Weighted clusters for the spin-1 bilinear-biquadratic model on the rhombohedral lattice, J = (0.5, 1), b = −0.5

Spins 1 sit on the infinite rhombohedral lattice (triangular layers in ABC stacking). Its 3D cell has one site (A), and A(1,−1,0) is A shifted by (1,−1,0) cells. Each cell's six bonds form two symmetry classes:
class 1, J₁ = 0.5: A–A(1,−1,0), A–A(1,0,1), A–A(0,1,1) (in a layer, making sheets)
class 2, J₂ = 1: A–A(1,0,0), A–A(0,1,0), A–A(0,0,1) (between layers, making a connected net)
H = Σ J [Sᵢ·Sⱼ + b (Sᵢ·Sⱼ)²] counts each bond once, with b = −0.5 and ħ = 1. Bound the ground-state energy per site, e.

Bounds are rounded outwards (lower ones down, upper ones up), and a tiny safety margin can shift even round values. Gaps and percentages come from the printed numbers.

Let c₁, c₂ be the means of ⟨S·S⟩ over each class and q₁, q₂ those of ⟨(S·S)²⟩ over each class. Then e = 1.5 c₁ + 3c₂ − 0.75 q₁ − 1.5 q₂. One bond has S·S = −2, −1, 1 at total spin 0, 1, 2, with levels −2, −0.75, 0.25 in class 1; −4, −1.5, 0.5 in class 2. Term by term, e ≥ −3 × 2 − 3 × 4 = −18.0000.

Any state bounds e from above. These repeat a unit along the given cell vectors, perhaps with commuting or disjoint gates on top, so that interval arithmetic can evaluate them on the infinite lattice.
optimized unit | repeated by | e ≤
13 unentangled spins | (2,−1,−1) (1,0,2) (0,3,2) | −5.3259
one 8-site cluster | (2,−1,0) (1,0,2) (0,2,0) | −5.6561
one 10-site cluster joined by three 3-site gates | (2,−1,−1) (1,0,2) (0,2,0) | −5.7494

For Anderson's cluster bound, spread one cell's total couplings, 1.5 for c₁, 3 for c₂, −0.75 for q₁ and −1.5 for q₂, over the matching terms in a cluster, to make an operator W. Averaged over its symmetry copies, ⟨W⟩ = e in the ground state, so e ≥ λ for its lowest eigenvalue λ. The weights can be tuned, and other terms added with weights that cancel over equivalent places, since neither changes that average. These are six of 45 clusters tried with tuned weights, each the best trade-off of bound and simplicity in its size range, except V, picked as a weaker contrast:
I, a triangle: A, A(1,0,0), A(0,0,−1)
II, a tetrahedron with one of its 24 neighbours: A, A(1,0,0), A(0,1,0), A(0,0,−1), A(−1,0,−1)
III, a triangle with four of its 22 neighbours: A, A(1,0,0), A(0,0,−1), A(0,1,0), A(0,−1,0), A(1,−1,0), A(0,−1,−1)
IV, A with seven of its twelve neighbours: A, A(−1,1,0), A(−1,0,−1), A(0,1,1), A(−1,0,0), A(0,1,0), A(0,0,1), A(0,0,−1)
V, a tetrahedron with three of its 24 neighbours and one further site: A, A(1,0,0), A(0,1,0), A(0,0,−1), A(1,1,0), A(1,0,−1), A(0,1,−1), A(1,1,−1)
VI, A with nine of its twelve neighbours: A, A(−1,1,0), A(−1,0,−1), A(0,1,1), A(−1,0,0), A(0,1,0), A(0,0,1), A(0,0,−1), A(1,0,0), A(0,−1,0)

The table has certified lower bounds on e, with the number of free weights in brackets. The gap is from a row's best bound to the best trial state's energy, relative to 2.7494, that state's depth below the infinite-temperature energy −3.
cluster | sites | bonds by class | equal weights | tuned weights | added pair terms | added four-site terms | gap | seconds
I | 3 | 1+2 | −9.0001 | none free | none free | not run | 118% | <0.1
II | 5 | 4+4 | −8.7946 | −7.8423 (12) | none free | −7.8418 (14) | 76% | 0.1
III | 7 | 6+8 | −8.0008 | −7.0994 (14) | none free | −7.0954 (22) | 49% | 1
IV | 8 | 7+10 | −8.0244 | −7.0466 (14) | −7.0345 (18) | −7.0271 (46) | 46% | 4
V | 8 | 6+12 | −7.6480 | −7.5951 (2) | none free | none free | 67% | 0.3
VI | 10 | 11+12 | −7.5731 | −6.5236 (20) | −6.5088 (36) | not run | 28% | 33
On VI, tuned weights close 58% of the gap from −7.5731 and added pair terms 0.81%. The 7 sites of III beat the 8 of V by 0.4997.

Number the sites of IV from 1 to 8. Each row's terms share its weight evenly.
for | terms | equal weight | mean in a ground state of that W | tuned weight
c₁ | 1–2 | 3/14 | −0.025 | 0.427
c₁ | 1–3, 1–4 | 3/7 | 0.018 | 0.612
c₁ | 2–3, 2–4 | 3/7 | −0.241 | 0.04
c₁ | 5–7, 6–8 | 3/7 | −0.617 | 0.421
c₂ | 1–5, 1–6 | 0.6 | −0.726 | 1.102
c₂ | 1–7, 1–8 | 0.6 | −0.279 | 0.646
c₂ | 2–5, 2–6 | 0.6 | −0.914 | 0.489
c₂ | 3–5, 4–6 | 0.6 | −0.567 | 0.395
c₂ | 3–8, 4–7 | 0.6 | −1.594 | 0.368
q₁ | 1–2 | −3/28 | 1.931 | −0.189
q₁ | 1–3, 1–4 | −3/14 | 1.726 | −0.54
q₁ | 2–3, 2–4 | −3/14 | 1.816 | −0.055
q₁ | 5–7, 6–8 | −3/14 | 2.114 | 0.034
q₂ | 1–5, 1–6 | −0.3 | 2.501 | −0.796
q₂ | 1–7, 1–8 | −0.3 | 1.964 | −1.005
q₂ | 2–5, 2–6 | −0.3 | 2.668 | 0.109
q₂ | 3–5, 4–6 | −0.3 | 2.124 | 0.077
q₂ | 3–8, 4–7 | −0.3 | 3.382 | 0.115
Equal weights let c₂ be −1.594 on 3–8 but −0.279 on the equivalent 1–7. Tuning gives these two terms the weights 0.18 and 0.32, and both means become −0.741 in a mixture of the tuned W's lowest states. For total Sᶻ = 0, 1, 2, 3, 4, W's lowest levels are −7.0466, −7.0466, −7.0466, −7.0464, −7.0461, and no other sector goes below the least of them. With these rounded weights, interval Cholesky factorization proves W ≥ −7.0466, so e ≥ −7.0466.

That optimum still tells apart operators that the lattice makes equivalent. Added terms equalize the set below, the best of up to four tried, using one of the four further free weights.
added terms | mean beforehand | weight
(S·S)² on 2–7, 2–8 | 1.570 | 0.0517
(S·S)² on 3–6, 4–5 | 1.456 | −0.0517
The 18 earlier weights are now 0.3479, 0.6894, 0.0387, 0.424, 1.1191, 0.6256, 0.4718, 0.4152, 0.3683, −0.2593, −0.4763, −0.0534, 0.039, −0.7755, −1.0352, 0.1118, 0.0897, 0.1092. With this rounding, W ≥ −7.0433, so e ≥ −7.0433, a gain of 0.0033. The table's −7.0345 comes from a separate certificate, with all 18 free weights tuned to seven decimals.

The best lower bound is the table's entry for VI with added pair terms, whose certificate isn't printed. So −6.5088 ≤ e ≤ −5.7494, which is 0.4235 to 1.1829 below the unentangled state's −5.3259.
uncertified mean | optimum of cluster VI | best trial state | difference × coefficient in e
c₁ | −0.2097 | 0.2023 | 0.6180
c₂ | −0.5786 | −0.7094 | −0.3924
q₁ | 1.7995 | 1.3324 | 0.3503
q₂ | 2.0725 | 1.9502 | 0.1835
The last column adds up to 0.7594, which is cluster VI's gap.

Retuning cluster IV, without added terms, at other values of b gives these bounds, beside its uncertified means:
b | e ≥ | c₁ | c₂ | q₁ | q₂
−1.1 | −12.9443 | −0.11 | −0.59 | 1.94 | 2.37
−0.9 | −10.9507 | −0.10 | −0.63 | 1.89 | 2.36
−0.7 | −8.9803 | −0.07 | −0.68 | 1.82 | 2.35
−0.3 | −5.1756 | 0.01 | −0.82 | 1.57 | 2.26
−0.1 | −3.4340 | 0.07 | −0.91 | 1.32 | 2.05
0.3 | −0.6010 | −0.16 | −0.75 | 1.25 | 1.50
Used as a trial state at another b, the original ground state has energy e + (1.5 q₁ + 3q₂)(b + 0.5), which can't be below that row's bound. Since e ≤ −5.7494, b = 0.3 gives 1.5 q₁ + 3q₂ ≥ (−0.6010 + 5.7494)/0.8 ≥ 6.435 and b = −1.1 gives 1.5 q₁ + 3q₂ ≤ (−12.9443 + 5.7494)/(−0.6) ≤ 11.992.